Temple's bound by hand for the lowest S level of charges −2, −1, +4 with masses 4, 1, ∞

Particles 1, 2 and 3 have charges −2, −1, +4 and masses 4, 1, ∞, and move in continuous space. With ħ = 1,
H = p₁²/8 + p₂²/2 − 8/r₁ − 4/r₂ + 2/r₁₂,
where r₁ and r₂ are measured from particle 3.
The S sector has L = 0 and even parity. Its continuum starts at E∞ = −128, the 1s energy of the pair (1, 3). Enclose its lowest level E₁ with a single exponential, relative to the binding energy B = E∞ − E₁.

Bounds are rounded outwards (lower ones down, upper ones up). Gaps and the final percentages come from the printed numbers.

The next level. Removing the positive term 2/r₁₂ lowers the first levels to −136 (1s1s), −130 (1s2s), −128.8888… (1s3s) and −128.5 (1s4s). On 1s1s, 1s2s and 1s3s, r₁₂ has the matrix D ≈ [0.37884, −0.13888, −0.060483; −0.13888, 1.5010, −0.46250; −0.060483, −0.46250, 3.3754], and by Cauchy–Schwarz 1/r₁₂ is at least the operator that is D⁻¹ on them and 0 elsewhere (Bazley's projection). Adding 2D⁻¹ to their energies gives [−130.4857, 0.5645, 0.1762; 0.5645, −128.5510, 0.2087; 0.1762, 0.2087, −128.2645], with eigenvalues −130.644, −128.585 and −128.072. 1s4s and the higher states stay put, so, rounding down, E₂ ≥ −128.59. With no level in between, (H − E₁)(H + 128.59) ≥ 0, which is Temple's E₁ ≥ ⟨H⟩ − σ²/(−128.59 − ⟨H⟩) for a state with ⟨H⟩ < −128.59 and variance σ².

An uncorrelated function. Take φ = exp(−32r₁ − 0.6r₂), with θᵢ the angle at particle i:
Hφ/φ = −128.18 − 3.4/r₂ + 2/r₁₂.
Here ⟨1/r₂⟩ = 0.6 and ⟨1/r₁₂⟩ ≈ 0.59960, so ⟨H⟩ ≈ −128.18000 − 2.04000 + 1.19920 = −129.0208. Also ⟨1/r₁₂²⟩ ≈ 0.71673, ⟨1/r₂²⟩ = 0.72 and ⟨1/(r₂r₁₂)⟩ ≈ 0.70024. The covariances of 1/r₂ and 1/r₁₂ are
[0.3600, 0.3405; 0.3405, 0.3572].
Weighted by the coefficients in Hφ/φ, the diagonal gives 4.162 + 1.429 and the cross terms −4.631, so σ² ≈ 0.960. Subtracting 0.960/0.4308 gives −131.25 ≤ E₁ ≤ −129.0208.

For scale, a separate calculation with 111 Hylleraas terms gives −130.03518 ≤ E₁ ≤ −130.03447, whose upper end gives B ≈ 2.03. These are several choices of exp(−αr₁ − βr₂ + γr₁₂), some tuned on a coarse grid:
choice | α, β, γ | E₁ ≤ | σ² | E₁ ≥ | gap/B
hydrogenic | 32, 4, 0 | −128.18 | 55.7 | none, as ⟨H⟩ > −128.59 | –
tuned for ⟨H⟩ at γ = 0 | 32, 2, 0 | −130.026 | 4.51 | −133.17 | 1.5
tuned for Temple at γ = 0 | 32, 0.6, 0 | −129.0208 | 0.960 | −131.25 | 1.1
tuned for ⟨H⟩ | 32, 2.2, 0.15 | −130.028 | 3.94 | −132.77 | 1.4
tuned for Temple | 32, 0.6, 0 | −129.0208 | 0.960 | −131.25 | 1.1
exact cusps | 32, 4, 1.6 | −129.675 | 53.6 | −179.1 | 24

One more term, ψ = (1 + t f) exp(−32r₁ − 0.6r₂), with t chosen for the lower bound:
f | t | E₁ ≤ | σ² | E₁ ≥ | gap/B
r₂² | −0.0094 | −129.085 | 1.06 | −131.23 | 1.1
The table leaves out f = r₁₂, r₁₂², r₁r₂ cos θ₃, (r₁ − r₂)², r₁r₂, r₁, r₂ and (r₁₂ − r₂), each of which removes under 3% of the lower bound's error. For f = r₂², in Lehmann's form, E₁ ≥ −128.59 + ‖(H + 128.59)ψ‖²/⟨ψ|H + 128.59|ψ⟩ ≈ −128.59 − (1.145 + 2.672t + 15.33t²)/(0.4308 + 0.1667t − 39.24t²), which at t = −0.0094 is at least −131.23.

Measured from −130.03447, that function's upper bound is 47% of B higher and its lower bound 59% lower, against 290% without repulsion. Bazley's small matrix itself gives E₁ ≥ −130.65, which is 30% lower, and so beats every Temple bound from these one- and two-term functions.